Bounding H² instead of H: the XY model on a triangle

Each site has a spin ½ with Pauli matrices X, Y, Z, and a string is a product of these. Enclose the lowest eigenvalue E₀ of
  (a) H = −2X₁X₂ − 2X₁X₃ − 2X₂X₃ − 3Y₁Y₂ − 3Y₁Y₃ − 2Y₂Y₃
  (b) H = X₁X₂ + 2X₁X₃ + X₂X₃ + 2Y₁Y₂ + Y₁Y₃ + 2Y₂Y₃

Bounds are rounded outwards (lower ones down, upper ones up). Percentages come from the rounded numbers as printed.

(a) A sum Σ aP of mutually anticommuting strings squares to Σ a², so it is at least −√(Σ a²). Splitting the terms into such groups,
  −2X₁X₂ − 3Y₁Y₃ ≥ −√(4 + 9) = −√13
  −3Y₁Y₂ − 2X₂X₃ ≥ −√(9 + 4) = −√13
  −2X₁X₃ − 2Y₂Y₃ ≥ −√(4 + 4) = −2√2
and E₀ ≥ −2√2 − 2√13 ≥ −10.0396.

In H², only commuting pairs leave cross terms:
  2(−2X₁X₂)(−2X₁X₃) = 8X₂X₃
  2(−2X₁X₂)(−2X₂X₃) = 8X₁X₃
  2(−2X₁X₂)(−3Y₁Y₂) = −12Z₁Z₂
  2(−2X₁X₃)(−2X₂X₃) = 8X₁X₂
  2(−2X₁X₃)(−3Y₁Y₃) = −12Z₁Z₃
  2(−2X₂X₃)(−2Y₂Y₃) = −8Z₂Z₃
  2(−3Y₁Y₂)(−3Y₁Y₃) = 18Y₂Y₃
  2(−3Y₁Y₂)(−2Y₂Y₃) = 12Y₁Y₃
  2(−3Y₁Y₃)(−2Y₂Y₃) = 12Y₁Y₂
So H² = 34 + 8X₂X₃ + 8X₁X₃ − 12Z₁Z₂ + 8X₁X₂ − 12Z₁Z₃ − 8Z₂Z₃ + 18Y₂Y₃ + 12Y₁Y₃ + 12Y₁Y₂.

Grouping again,
  8X₁X₂ − 12Z₁Z₃ + 18Y₂Y₃ ≤ √(64 + 144 + 324) = 2√133
  −12Z₁Z₂ + 8X₂X₃ + 12Y₁Y₃ ≤ √(144 + 64 + 144) = 4√22
  12Y₁Y₂ + 8X₁X₃ − 8Z₂Z₃ ≤ √(144 + 64 + 64) = 4√17
Thus H² ≤ 34 + 4√17 + 4√22 + 2√133 and E₀ ≥ −9.6083.

For an upper bound, take the state (unnormalized, with Z = 1 on ↑):
  |↑↑↑⟩ + |↑↑↓⟩ + |↑↓↑⟩ − 5|↑↓↓⟩ + |↓↑↑⟩ − 5|↓↑↓⟩ − 5|↓↓↑⟩ on sites 1, 2 and 3, with ⟨X₁X₂⟩ = ⟨X₁X₃⟩ = ⟨X₂X₃⟩ = 42/79, ⟨Y₁Y₂⟩ = ⟨Y₁Y₃⟩ = ⟨Y₂Y₃⟩ = 62/79
This gives ⟨H⟩ = −2·(42/79) − 2·(42/79) − 2·(42/79) − 3·(62/79) − 3·(62/79) − 2·(62/79) = −748/79 ≤ −9.4683.

Hence −9.6083 ≤ E₀ ≤ −9.4683, a gap of 1.5% of the trial energy's depth below the spectrum's mean (at 0). Numerically (uncertified) E₀ ≈ −9.4833, so the lower bound has 89% of the slack.

(b) Grouping the terms,
  X₁X₂ + Y₁Y₃ ≥ −√(1 + 1) = −√2
  2Y₁Y₂ + X₂X₃ ≥ −√(4 + 1) = −√5
  2X₁X₃ + 2Y₂Y₃ ≥ −√(4 + 4) = −2√2
and E₀ ≥ −3√2 − √5 ≥ −6.4788.

The cross terms are
  2(X₁X₂)(2X₁X₃) = 4X₂X₃
  2(X₁X₂)(X₂X₃) = 2X₁X₃
  2(X₁X₂)(2Y₁Y₂) = −4Z₁Z₂
  2(2X₁X₃)(X₂X₃) = 4X₁X₂
  2(2X₁X₃)(Y₁Y₃) = −4Z₁Z₃
  2(X₂X₃)(2Y₂Y₃) = −4Z₂Z₃
  2(2Y₁Y₂)(Y₁Y₃) = 4Y₂Y₃
  2(2Y₁Y₂)(2Y₂Y₃) = 8Y₁Y₃
  2(Y₁Y₃)(2Y₂Y₃) = 4Y₁Y₂
So H² = 15 + 4X₂X₃ + 2X₁X₃ − 4Z₁Z₂ + 4X₁X₂ − 4Z₁Z₃ − 4Z₂Z₃ + 4Y₂Y₃ + 8Y₁Y₃ + 4Y₁Y₂. Shifting H cancels X₂X₃ and X₁X₂: (H − 2)² = 19 − 6X₁X₃ − 4Z₁Z₂ − 4Z₁Z₃ − 4Z₂Z₃ − 4Y₂Y₃ + 4Y₁Y₃ − 4Y₁Y₂.

Grouping again,
  −4Z₁Z₂ − 6X₁X₃ − 4Y₂Y₃ ≤ √(16 + 36 + 16) = 2√17
  −4Y₁Y₂ − 4Z₁Z₃ ≤ √(16 + 16) = 4√2
  −4Z₂Z₃ + 4Y₁Y₃ ≤ √(16 + 16) = 4√2
Thus (H − 2)² ≤ 19 + 8√2 + 2√17 and E₀ ≥ −4.2097.

For an upper bound, take the state:
  |↑↑↑⟩ + |↑↓↓⟩ − 2|↓↑↓⟩ + |↓↓↑⟩ on sites 1, 2 and 3, with ⟨X₁X₂⟩ = ⟨X₁X₃⟩ = ⟨X₂X₃⟩ = −2/7, ⟨Y₁Y₂⟩ = ⟨Y₂Y₃⟩ = −6/7, ⟨Y₁Y₃⟩ = 6/7
This gives ⟨H⟩ = −2/7 + 2·(−2/7) − 2/7 + 2·(−6/7) + 6/7 + 2·(−6/7) = −26/7 ≤ −3.7142.

Hence −4.2097 ≤ E₀ ≤ −3.7142, a gap of 13% of the trial energy's depth below the spectrum's mean (at 0). Numerically E₀ ≈ −3.7229, so the lower bound has 98% of the slack.